Which solvable potential comes closest to a Cornell potential with a Gaussian contact term for bottom–charm mesons?

In the continuum in three dimensions, H = −0.4∇² + V(r), in GeV and GeV⁻¹, for a reduced mass of 1.25, with V(r) = −0.5/r + 0.18r − 0.6e^(−r²). With n radial nodes, bound the levels (n = 0, ℓ = 1), (n = 1, ℓ = 0), (n = 0, ℓ = 2) and (n = 2, ℓ = 0) by pointwise comparison with solvable potentials. Errors, in brackets, are relative to the kinetic energy.

Bounds are rounded outwards (lower ones down, upper ones up). Errors and the gap come from the printed numbers.

Let U be V plus the centrifugal term. If U − W ≥ c everywhere, min–max puts each level above c plus W's level, and U − W ≤ c puts it below. Each c is proved in interval arithmetic, for rounded parameters. Only some of the forms tried are listed. On each side the last is the best, leaving aside any that barely improves on a simpler one. Errors are measured from the middle of the node count's interval.

For n = 0, ℓ = 1, U = −0.5/r + 0.18r − 0.6e^(−r²) + 0.8/r², and a validated node count gives 0.54879 < E < 0.54880, with a kinetic energy near 0.393.
- The Coulomb form, W = 0.4[s(s − 1)/r² − b/r], has the level 0.4[−b²/(2n + 2s)²]. With s = 2 and b = 3.66: W = 0.8/r² − 1.464/r and U − W ≥ 0.8294, tightest at r ≈ 2.2. Adding 0.4[−(3.66/4)²] ≈ −0.3349 gives E ≥ 0.494 (14%).
- The Pöschl–Teller form, W = 0.4[α²s(s − 1)/sinh²(αr) − α²b(b + 1) sech²(αr)], has the level 0.4[−α²(b − s − 2n)²] if b > s + 2n. With α = 0.32, s = 1.41 and b = 4.25: W = 0.023678976/sinh²(0.32r) − 0.91392 sech²(0.32r) and U − W ≥ 0.8506, tightest at r ≈ 1.2 and 3.0. Adding 0.4[−(0.32·2.84)²] ≈ −0.3304 gives E ≥ 0.520 (7.3%).
- From below, the search found no gain from moving s away from 2 in the Coulomb form.
- The oscillator form, W = 0.4[s(s − 1)/r² + b²r²], has the level 0.4[b(4n + 2s + 1)]. With s = 2 and b = 0.34: W = 0.8/r² + 0.04624r² and U − W ≤ −0.0366, tightest at r ≈ 2.7. Adding 0.4[0.34·5] ≈ 0.6800 gives E ≤ 0.644 (24%).
- The trigonometric Rosen–Morse form, W = 0.4[s(s − 1)α²/sin²(αr) − bα cot(αr)], has the level 0.4[−b²/(2n + 2s)² + α²(n + s)²] inside a wall at π/α. With α = 0.39, s = 2.12 and b = 3.16: W = 0.144458496/sin²(0.39r) − 0.49296 cot(0.39r) and U − W ≤ 0.50617, tightest at r ≈ 1.8 and 3.9. Adding 0.4[0.8268² − (3.16/4.24)²] ≈ 0.05126 gives E ≤ 0.5575 (2.2%).
- From above, the search found no gain from moving s away from 2 in the oscillator form.
The gap is 9.5%. This is how far the two best curves lie from U:
r | 0.85 | 1.5 | 2.3 | 3.4 | 4.6
probability inside r | 2% | 16% | 49% | 85% | 98%
Pöschl–Teller, below | 0.0673 | 0.0151 | 0.0126 | 0.0045 | 0.0747
trigonometric Rosen–Morse, above | 0.0571 | 0.0067 | 0.0043 | 0.0024 | 0.0129

For n = 1, ℓ = 0, U = −0.5/r + 0.18r − 0.6e^(−r²), and a validated node count gives 0.6639 < E < 0.6640, with a kinetic energy near 0.427.
- Coulomb, with s = 1 and b = 3.65: W = −1.46/r and U − W ≥ 0.8275, tightest at r ≈ 2.2. Adding 0.4[−(3.65/4)²] ≈ −0.3331 gives E ≥ 0.494 (40%).
- Pöschl–Teller, with α = 0.55, s = 0.71 and b = 3.55: W = −0.0249139/sinh²(0.55r) − 1.9544525 sech²(0.55r) and U − W ≥ 0.6411, tightest at r ≈ 0.32 and 3.2. Adding 0.4[−(0.55·0.84)²] ≈ −0.0854 gives E ≥ 0.555 (26%).
- Oscillator, with s = 1 and b = 0.276: W = 0.0304704r² and U − W ≤ 0.1143, tightest at r ≈ 3.6. Adding 0.4[0.276·7] ≈ 0.7728 gives E ≤ 0.888 (52%).
- Trigonometric Rosen–Morse, with α = 0.42, s = 1.25 and b = 3.02: W = 0.02205/sin²(0.42r) − 0.50736 cot(0.42r) and U − W ≤ 0.5176, tightest at r ≈ 1.9 and 3.8. Adding 0.4[0.945² − (3.02/4.5)²] ≈ 0.1771 gives E ≤ 0.695 (7.3%).

For n = 0, ℓ = 2, U = −0.5/r + 0.18r − 0.6e^(−r²) + 2.4/r², and a validated node count gives 0.83872 < E < 0.83873, with a kinetic energy near 0.398.
- Coulomb, with s = 3 and b = 5.71: W = 2.4/r² − 2.284/r and U − W ≥ 1.1333, tightest at r ≈ 3.1. Adding 0.4[−(5.71/6)²] ≈ −0.3623 gives E ≥ 0.771 (17%).
- Pöschl–Teller, with α = 0.15, s = 2.51 and b = 12.9: W = 0.0341109/sinh²(0.15r) − 1.61379 sech²(0.15r) and U − W ≥ 1.80777, tightest at r ≈ 2.3. Adding 0.4[−(0.15·10.39)²] ≈ −0.97157 gives E ≥ 0.8362 (0.63%).
- Oscillator, with s = 3 and b = 0.277: W = 2.4/r² + 0.0306916r² and U − W ≤ 0.1114, tightest at r ≈ 3.6. Adding 0.4[0.277·7] ≈ 0.7756 gives E ≤ 0.887 (12%).
- Trigonometric Rosen–Morse, with α = 0.31, s = 3.42 and b = 4.82: W = 0.318144816/sin²(0.31r) − 0.59768 cot(0.31r) and U − W ≤ 0.59559, tightest at r ≈ 2.2 and 4.4. Adding 0.4[1.0602² − (4.82/6.84)²] ≈ 0.25098 gives E ≤ 0.8466 (2.0%).

For n = 2, ℓ = 0, U = −0.5/r + 0.18r − 0.6e^(−r²), and a validated node count gives 1.0703 < E < 1.0704, with a kinetic energy near 0.509.
- Coulomb, with s = 1 and b = 5.68: W = −2.272/r and U − W ≥ 1.1294, tightest at r ≈ 3.1. Adding 0.4[−(5.68/6)²] ≈ −0.3585 gives E ≥ 0.770 (59%).
- Pöschl–Teller, with α = 0.35, s = 0.68 and b = 6.35: W = −0.0106624/sinh²(0.35r) − 2.2869525 sech²(0.35r) and U − W ≥ 1.0579, tightest at r ≈ 0.32 and 4.7. Adding 0.4[−(0.35·1.67)²] ≈ −0.1367 gives E ≥ 0.921 (29%).
- Oscillator, with s = 1 and b = 0.226: W = 0.0204304r² and U − W ≤ 0.2895, tightest at r ≈ 4.9. Adding 0.4[0.226·11] ≈ 0.9944 gives E ≤ 1.284 (42%).
- Trigonometric Rosen–Morse, with α = 0.34, s = 1.44 and b = 3.89: W = 0.029297664/sin²(0.34r) − 0.52904 cot(0.34r) and U − W ≤ 0.7043, tightest at r ≈ 0.63 and 5.4. Adding 0.4[1.1696² − (3.89/6.88)²] ≈ 0.4193 gives E ≤ 1.124 (11%).

By these comparisons, the step from (n = 0, ℓ = 1) up to (n = 1, ℓ = 0) is between −0.01 and 0.18, which leaves their order open.